Free energy of a mixed-spin Heisenberg cluster of seven sites

Quantum spins a, b, c, d, e, g of size 1 and f of size 3/2 have H = ΣJ S·S′ = a·b + a·f + b·c + b·e + c·d + c·f + d·e + e·f + f·g. With ħ and Boltzmann's constant 1, bound F = −T ln Z at T = 2.

Bounds are rounded outwards (lower ones down, upper ones up), and the gaps between them come from the printed numbers.

There are 3⁶ × 4 = 2916 states. With X = S(S + 1) = 2 and 15/4, the means mₙ of Hⁿ over them are m₁ = 0, m₂ = ΣJ²XX′/3 = (5×2² + 4×2×(15/4))/3 = 50/3 and, with no triangles, m₃ = −ΣJ³XX′/6 = −(5×2² + 4×2×(15/4))/6 = −25/3. Exact integer traces give the next ones as 15409/18, −148015/108, 15248297/216, −289800035/1296.

Adding angular momenta, b·(a + c + e) ≥ −4, f·(a + c + e + g) ≥ −15/2 and d·(c + e) ≥ −3, so H ≥ −29/2. Parallel spins give the ceiling 11.

Z/2916 is the mean over the spectrum of φ(x) = exp(−(1/2)x), whose derivatives alternate in sign. A Gauss, Radau or Lobatto rule replaces the spectrum by a few weighted nodes with the same first K moments. It fixes none, one or both of those two ends as nodes, and the others are the roots of an orthogonal polynomial. By Hermite's remainder it overestimates Z if it has a node at −29/2, and otherwise underestimates it.
K = 2: Radau gives (200/2723) φ(−29/2) + 0.9266 φ(100/87) ≈ 103.42 + 0.52, so F ≥ −25.244.
   Radau gives (363/413) φ(−50/33) + (50/413) φ(11) ≈ 1.875 + 0.0005, so F ≤ −17.213.
K = 3: Lobatto gives 0.035519 φ(−29/2) + 0.8894 φ(−300/857) + 0.07512 φ(11) ≈ 50.01 + 1.06 + 0.0003, so F ≥ −23.823.
   Gauss, from the roots of 6x² + 3x − 100, gives 0.46944 φ((−3 − √2409)/12) + 0.5306 φ((−3 + √2409)/12) ≈ 4.112 + 0.078, so F ≤ −18.821.
K = 4: Radau, from the roots of 167700x² − 365679x − 2278300, gives 0.01349686 φ(−29/2) + 0.6077 φ(−2.753) + 0.3788 φ(4.934) ≈ 19.00 + 2.41 + 0.03, so F ≥ −22.087.
   Radau, from the roots of 98850x² + 390447x − 1130800, gives 0.28738 φ(−5.8916) + 0.6785 φ(1.942) + 0.03416 φ(11) ≈ 5.468 + 0.257 + 0.0001, so F ≤ −19.445.
K = 5: Lobatto, from the roots of x² + 1.27553x − 12.3757, gives 0.007493 φ(−29/2) + 0.4196 φ(−4.213) + 0.5489 φ(2.937) + 0.02403 φ(11) ≈ 10.55 + 3.45 + 0.13 + 0.0001, so F ≥ −21.253.
   Gauss, from the roots of x³ + 1.3997x² − 50.663x − 14.995, gives 0.13851 φ(−7.7148) + 0.6700 φ(−0.2941) + 0.1915 φ(6.609) ≈ 6.557 + 0.776 + 0.007, so F ≤ −19.942.
K = 6: Radau, from the roots of x³ − 2.65664x² − 41.8184x + 40.1126, gives 0.0042213 φ(−29/2) + 0.24885 φ(−5.7796) + 0.62407 φ(0.9238) + 0.12286 φ(7.512) ≈ 5.944 + 4.477 + 0.393 + 0.003, so F ≥ −20.719.
   Radau, from the roots of x³ + 6.641756x² − 29.95797x − 74.96188, gives 0.0736924 φ(−9.03863) + 0.55130 φ(−1.9208) + 0.3592 φ(4.318) + 0.01584 φ(11) ≈ 6.7630 + 1.4404 + 0.0415 + 0.0001, so F ≤ −20.175.

Twenty traces took 6 s. Gaps are relative to −T ln 2916 − F, which is 4.42 at the last row's midpoint, and some odd K are skipped.
K | F ≥ | F ≤ | gap
6 | −20.719 | −20.175 | 12%
7 | −20.500 | −20.295 | 4.6%
8 | −20.418 | −20.347 | 1.6%
9 | −20.388 | −20.366 | 0.50%
10 | −20.3798 | −20.3736 | 0.14%
12 | −20.37645 | −20.37607 | 0.0086%
14 | −20.376232 | −20.376214 | 0.00041%
15 | −20.3762227 | −20.3762195 | 7.2×10⁻⁵%
For the lower bound at K = 6, the bond-by-bond floor −20 gives −21.690, and the floor −14.05 from a certified diagonalization gives −20.667.

The susceptibility has χT = tr M²e^(−H/T)/Z, with M = ΣSᶻ. The same rules bound that trace, on the spectrum weighted by M², and it is divided by the opposite bound on Z. The mean of M² over all states is ΣX/3 = 21/4, that of M²H is (2/9)ΣJXX′ = 100/9, and higher powers of H give 227/2, 19693/36, 4141729/648, 156000185/3888. With K = 12:
T | F ≥ | F ≤ | χT ≥ | χT ≤
8 | −64.889 | −64.888 | 4.050 | 4.051
4 | −34.089 | −34.088 | 3.165 | 3.166
2 | −20.377 | −20.376 | 2.022 | 2.024
1 | −15.78 | −15.71 | 0.97 | 1.16
1/2 | −14.85 | −14.31 | 0.13 | 2.58